A stack of five layers of electrons and holes

Fermions with the Coulomb interaction fill parallel planes, each with density 1/(πr_s²) and a neutralizing background in that plane, with no tunnelling. In Hartree units, we bound the ground-state energy per particle, ε, for d = 0.3, 0.8 and 2.

Layer | Height z | Charge | r_s | Flavours | Principal masses
1 | 0 | −1 | 1.5 | 2 | 1
2 | d | 1 | 0.8 | 2 | 2
3 | 2d | 1 | 1.5 | 6 | 1
4 | 4d | 1 | 1.5 | 4 | 2, 18
5 | 6d | 1 | 1 | 2 | 2, 10

Bounds on ε are rounded outwards (lower ones down, upper ones up). Gaps and the trial's gain come from the printed numbers.

A layer with ν flavours has kinetic energy at least t = 1/(ν m r_s²), and its Fermi sea has the exchange energy −8/(3π√ν r_s), with m the masses' geometric mean and exchange reduced by the ellipse. From above, each layer is independently a sea, a polarized sea or a crystal (a polarized determinant of Gaussians on a triangular lattice). Let x be its share of the particles.

Layer | Share x | t | Exchange | Best state | Kinetic | Potential
1 | 64/561 | 0.2222 | −0.400 | sea | 0.2222 | −0.4001
2 | 225/561 | 0.3906 | −0.750 | sea | 0.3906 | −0.7503
3 | 64/561 | 0.0741 | −0.231 | sea | 0.0741 | −0.2310
4 | 64/561 | 0.0185 | −0.263 | crystal | 0.1555 | −0.6111
5 | 144/561 | 0.1118 | −0.577 | polarized | 0.2236 | −0.8157
So Σxt = 0.2213 and ε ≤ −0.386.

From below (Onsager, Lieb–Narnhofer), smear each charge of layer i, and its background, over a ball of radius Rᵢ, and let zᵢⱼ be the layers' distances. By Newton's theorem that can only lower repulsion, and leaves attraction alone if Rᵢ + Rⱼ ≤ zᵢⱼ. The smeared energy is positive, once the self-energies 3x/(5R) are added. A sheet's potential is −2πn|z|, so unsmearing the backgrounds costs xᵢ⟨|zᵢⱼ + h − h′| − zᵢⱼ⟩/r_s,j² for each ordered pair of layers, h and h′ being heights in their balls. Within a layer that's 18xR/(35r_s²). For hollow shells 3/5 and 18/35 become 1/2 and 2/3.

d = 0.3 | 1 | 2 | 3 | 4 | 5
R | 0.105 | 0.195 | 0.495 | 0.929 | 0.954
R/r_s | 0.070 | 0.24 | 0.33 | 0.62 | 0.95
self-energy | 0.6519 | 1.2341 | 0.1383 | 0.0737 | 0.1614
own background | 0.0027 | 0.0628 | 0.0129 | 0.0242 | 0.1259
Opposite charges about touch for 1–2 (0.105 + 0.195 ≤ 0.3) and 1–3 (0.105 + 0.495 ≤ 0.6). The overlap 4–5 (0.929 + 0.954 > 0.6) costs 0.0223, 2–3 (0.195 + 0.495 > 0.3) costs 0.0074, 3–4 (0.495 + 0.929 > 0.6) costs 0.0042 and 2–4 (0.195 + 0.929 > 0.9) costs 0.0002. The remaining overlap 3–5 costs less than 0.0001. So ε ≥ 0.2213 − 2.2594 − 0.2285 − 0.0342, which certifies −2.301.

d = 0.8 | 1 | 2 | 3 | 4 | 5
R | 0.31 | 0.49 | 1.06 | 1.41 | 1.06
R/r_s | 0.21 | 0.61 | 0.71 | 0.94 | 1.1
self-energy | 0.2208 | 0.4911 | 0.0646 | 0.0485 | 0.1453
own background | 0.0081 | 0.1579 | 0.0276 | 0.0368 | 0.1399
Opposite charges about touch for 1–2 (0.31 + 0.49 ≤ 0.8). The overlap 2–3 (0.49 + 1.06 > 0.8) costs 0.0077, 4–5 (1.41 + 1.06 > 1.6) costs 0.0015 and 3–4 (1.06 + 1.41 > 1.6) costs 0.0007. So ε ≥ 0.2213 − 0.9703 − 0.3703 − 0.0099, which certifies −1.130.

d = 2 | 1 | 2 | 3 | 4 | 5
R | 1.17 | 0.83 | 1.59 | 1.62 | 1.08
R/r_s | 0.78 | 1.0 | 1.1 | 1.1 | 1.1
self-energy | 0.0585 | 0.2899 | 0.0430 | 0.0423 | 0.1426
own background | 0.0305 | 0.2675 | 0.0415 | 0.0422 | 0.1426
Opposite charges about touch for 1–2 (1.17 + 0.83 ≤ 2). The overlap 2–3 costs less than 0.0001. So ε ≥ 0.2213 − 0.5763 − 0.5243 − 0.0001, which certifies −0.880.

ε ≥ | d = 0.3 | d = 0.8 | d = 2
equal shells | −3.216 (R = 0.15) | −1.305 (R = 0.4) | −0.954 (R = 0.85)
unequal shells | −2.017 | −1.079 | −0.918
unequal balls | −2.301 | −1.130 | −0.880
best gap/0.607, the trial's gain over Σxt | 269% | 114% | 81%